Shifting the density of four strictly correlated dipoles on 8 sites of a triangular lattice

A finite lattice model has four dipoles, at most one per site. Along two unit vectors at 60°, the sites are A (1,0), B (2,0), C (3,0), D (1,1), E (2,1), F (0,2), G (1,2), H (2,2):

  A B C
   D E
  F G H

The dipolar pair energy 216/r³ is rounded to w = 216, 42, 27, 12 at squared distances r² = 1, 3, 4, 7. For 0 ≤ x ≤ 0.9 the mean occupations are ρ = A 0.4, B 0.5, C 0.1 + x, D 0.7, E 1 − x, F 0.4, G 0.5, H 0.4. A plan is a mixture of configurations (lists of occupied sites) with these means, and V(x) is the least mean repulsion of any plan.

The pair energies are
    B   C   D   E   F   G   H
A 216  27 216  42  42  27  12
B     216 216 216  27  42  27
C          42 216  12  27  42
D             216 216 216  42
E                  42 216 216
F                     216  27
G                         216

Lower bounds. For a potential u on the sites, let c be the least of repulsion minus summed u over the 70 configurations. Averaging over a plan gives V(x) ≥ c + Σ u_i ρ_i(x), a line of slope u_C − u_E. Each u below is optimal at the stated x, and a configuration that attains c is in brackets.
1. At x = 0, u = (0, 189, 0, 378, 378, 0, 189, 0) has c = 555 − 567 = −12 (ACDG) and Σuρ = 831.6 − 378x, so V ≥ 819.6 − 378x.
2. At x = 0.9, u = (0, 204, 30, 234, 234, 0, 174, 0) has c = 555 − 438 = 117 (ACDG) and Σuρ = 589.8 − 204x, so V ≥ 706.8 − 204x.
3. Lines 1 and 2 cross at x ≈ 0.65, where u = (0, 204, 30, 363, 363, 0, 174, 0) has c = 555 − 567 = −12 (ACDG) and Σuρ = 809.1 − 333x, so V ≥ 797.1 − 333x.
4. Lines 1 and 3 cross at x = 0.5, where u = (15, 219, 30, 378, 378, 0, 174, 0) has c = 759 − 801 = −42 (ACDE) and Σuρ = 848.1 − 348x, so V ≥ 806.1 − 348x.
5. Lines 1 and 4 cross at x = 0.45, where u = (0, 204, 15, 378, 378, 0, 189, 0) has c = 555 − 582 = −27 (ACDG) and Σuρ = 840.6 − 363x, so V ≥ 813.6 − 363x.

Upper bounds. At both ends, and wherever the highest line changes, a plan attains it:
x = 0: 0.3 ADEG + 0.3 BEFH + 0.2 BDEG + 0.1 ADEH + 0.1 CDEF costs 0.3·933 + 0.3·555 + 0.2·1122 + 0.1·744 + 0.1·744 = 819.6.
Lines 1 and 5, x = 6/15 = 0.4: 0.4 ACDG + 0.3 BEFH + 0.1 BDEG + 0.1 BDEH + 0.1 CDEF costs 0.4·555 + 0.3·555 + 0.1·1122 + 0.1·933 + 0.1·744 = 668.4.
Lines 5 and 4, x = 7.5/15 = 0.5: 0.4 ACDG + 0.3 BEFH + 0.1 BCDG + 0.1 BDEH + 0.1 CDEF costs 0.4·555 + 0.3·555 + 0.1·759 + 0.1·933 + 0.1·744 = 632.1.
Lines 4 and 3, x = 9/15 = 0.6: 0.3 ACDG + 0.3 BEFH + 0.2 BCDG + 0.1 ACDH + 0.1 CDEF costs 0.3·555 + 0.3·555 + 0.2·759 + 0.1·381 + 0.1·744 = 597.3.
Lines 3 and 2, x = 90.3/129 = 0.7: 0.3 BCDG + 0.2 ACDG + 0.2 BEFH + 0.1 ACDH + 0.1 ACEF + 0.1 CDFH costs 0.3·759 + 0.2·555 + 0.2·555 + 0.1·381 + 0.1·381 + 0.1·381 = 564.
x = 0.9: 0.3 BCDG + 0.2 ACDG + 0.2 BCFH + 0.1 ACDH + 0.1 ACEF + 0.1 CDFH costs 0.3·759 + 0.2·555 + 0.2·351 + 0.1·381 + 0.1·381 + 0.1·381 = 523.2.
Mixing neighbouring plans attains it in between, so V is exact throughout. Its greatest sag below its end-to-end chord is 25.07, and relative to that the largest gap was 27% with 2 lines, 6.0% with 3 and 3.0% with 4.

At a kink two potentials are optimal, so their difference stops a combination of counts n from fluctuating:
x | slope | in every optimal plan
0.4 | −378 → −363 | n(BC) = 1
0.5 | −363 → −348 | n(ABC) − n(G) = 1
0.6 | −348 → −333 | n(CFGH) = 2
0.7 | −333 → −204 | n(DE) = 1
For any bias b between −333 and −204, V(x) − bx is least at x = 0.7.